Certified correlations of the spin-(1, 3/2) Heisenberg chain with biquadratic exchange

Each cell n ∈ ℤ has spins aₙ and bₙ of lengths 1 and 3/2 (ħ = 1), and

H = Σₙ [aₙ·bₙ + bₙ·aₙ₊₁ − 0.2 [(aₙ·bₙ)² + (bₙ·aₙ₊₁)²]].

Bound the mean of O = (aₙ·bₙ)², averaged over n, in every ground state, and then other correlations.

Bounds are rounded outwards (lower ones down, upper ones up). Widths come from the printed bounds.

The spectrum of O runs from 1 to 6.25. A matrix-product state of bond dimension χ = 48 has energy at most U = −5.6937 per cell. A ground state of H is a trial state for H + tΣₙO, so if that operator's energy is at least L(t), then t⟨O⟩ ≥ L(t) − U.

For t = 0.5, that operator is the sum of the translates of

K = a₂·b₂ + b₁·a₂ + 0.3 (a₂·b₂)² − 0.2 (b₁·a₂)².

For total spin 2, with b₁ + a₂ of length ½, 3/2 or 5/2, the matrix is [[−137/40, 79√10/200, 9√35/100], [79√10/200, −13/50, 33√14/200], [9√35/100, 33√14/200, 127/200]]. The lowest sectors of K begin at −1.9 for total spin 0, −3.082 for 1 and −3.8792 for 2. So ⟨O⟩ ≥ (−3.880 + 5.6937)/0.5 ≥ 3.627.

For t = −0.5, take

K = a₂·b₂ + b₁·a₂ − 0.7 (a₂·b₂)² − 0.2 (b₁·a₂)².

For total spin 2, with b₁ + a₂ of length ½, 3/2 or 5/2, the matrix is [[−247/40, 149√10/200, −21√35/100], [149√10/200, −203/50, 123√14/200], [−21√35/100, 123√14/200, −463/200]]. The lowest sectors of K begin at −2.9 for total spin 0, −6.873 for 1 and −8.5764 for 2. So ⟨O⟩ ≤ (−8.577 + 5.6937)/(−0.5) ≤ 5.767.

Averaged over translations, any state's density matrix on the consecutive sites a₁, b₁, a₂, b₂, a₃, b₃ (written a₁…b₃) has equal marginals on its first and last four spins. Minimizing the energy over all such matrices, at round values of t picked with hindsight from the optimization below, gives:

t | L(t) | ⟨O⟩
−0.5 | −8.355 | ≤ 5.323
−0.2 | −6.7361 | ≤ 5.212
−0.1 | −6.2318 | ≤ 5.381
0.1 | −5.2961 | ≥ 3.976
0.2 | −4.8708 | ≥ 4.114
0.5 | −3.776 | ≥ 3.835

With t optimized for each side, and shown rounded, the interval closes as follows. Each row rests on separate certificates, which are not printed. Widths are fractions of the operator's spectral range.

best cluster tried of each length, by L(0) | L(0) | best t (lower, upper) | ⟨O⟩ | width | time
b₁a₂b₂ | −5.914 | 0.3608, −0.608 | 3.697 to 5.757 | 39% | 0.07 s
a₁…b₂ | −5.910 | 0.3646, −0.6088 | 3.698 to 5.663 | 37% | 0.1 s
b₁…b₃ | −5.792 | 0.243, −0.316 | 4.035 to 5.306 | 24% | 0.3 s
a₁…b₃ | −5.751 | 0.1957, −0.231 | 4.114 to 5.208 | 21% | 0.4 s

Without any U, a₁…b₃ allows 1 to 6.25; with U = −4.49999 (χ = 1), 2.071 to 6.25; with U = −5.48 (χ = 2), 3.424 to 5.730; with U = −5.663 (χ = 4), 3.974 to 5.324.

The same method bounds other means. The last two columns, from the density matrix that gives L(0) and from the trial state, are uncertified.

operator | spectral range | proved on a₁…b₃ | width | at L(0) | trial state
aₙ·bₙ | 4 | −2.153 to −1.669 | 12% | −1.939 | −1.919
(aₙ·bₙ)² | 5.25 | 4.114 to 5.208 | 21% | 4.683 | 4.639
aₙ·aₙ₊₁ | 3 | 0.736 to 0.952 | 7.2% | 0.867 | 0.805
bₙ·bₙ₊₁ | 6 | 1.835 to 2.176 | 5.7% | 2.042 | 1.944
aₙ·bₙ₊₁ | 4 | −1.527 to −0.926 | 15% | −1.281 | −1.081
aₙ·aₙ₊₂ | 3 | 0.350 to 0.952 | 20% | 0.867 | 0.578
bₙ·bₙ₊₂ | 6 | 1.377 to 2.176 | 13% | 2.042 | 1.585

These averages over n have consequences. The spins aₙ and bₙ are entangled for at least some n, as −1.669 < −1.5, the limit for separable states.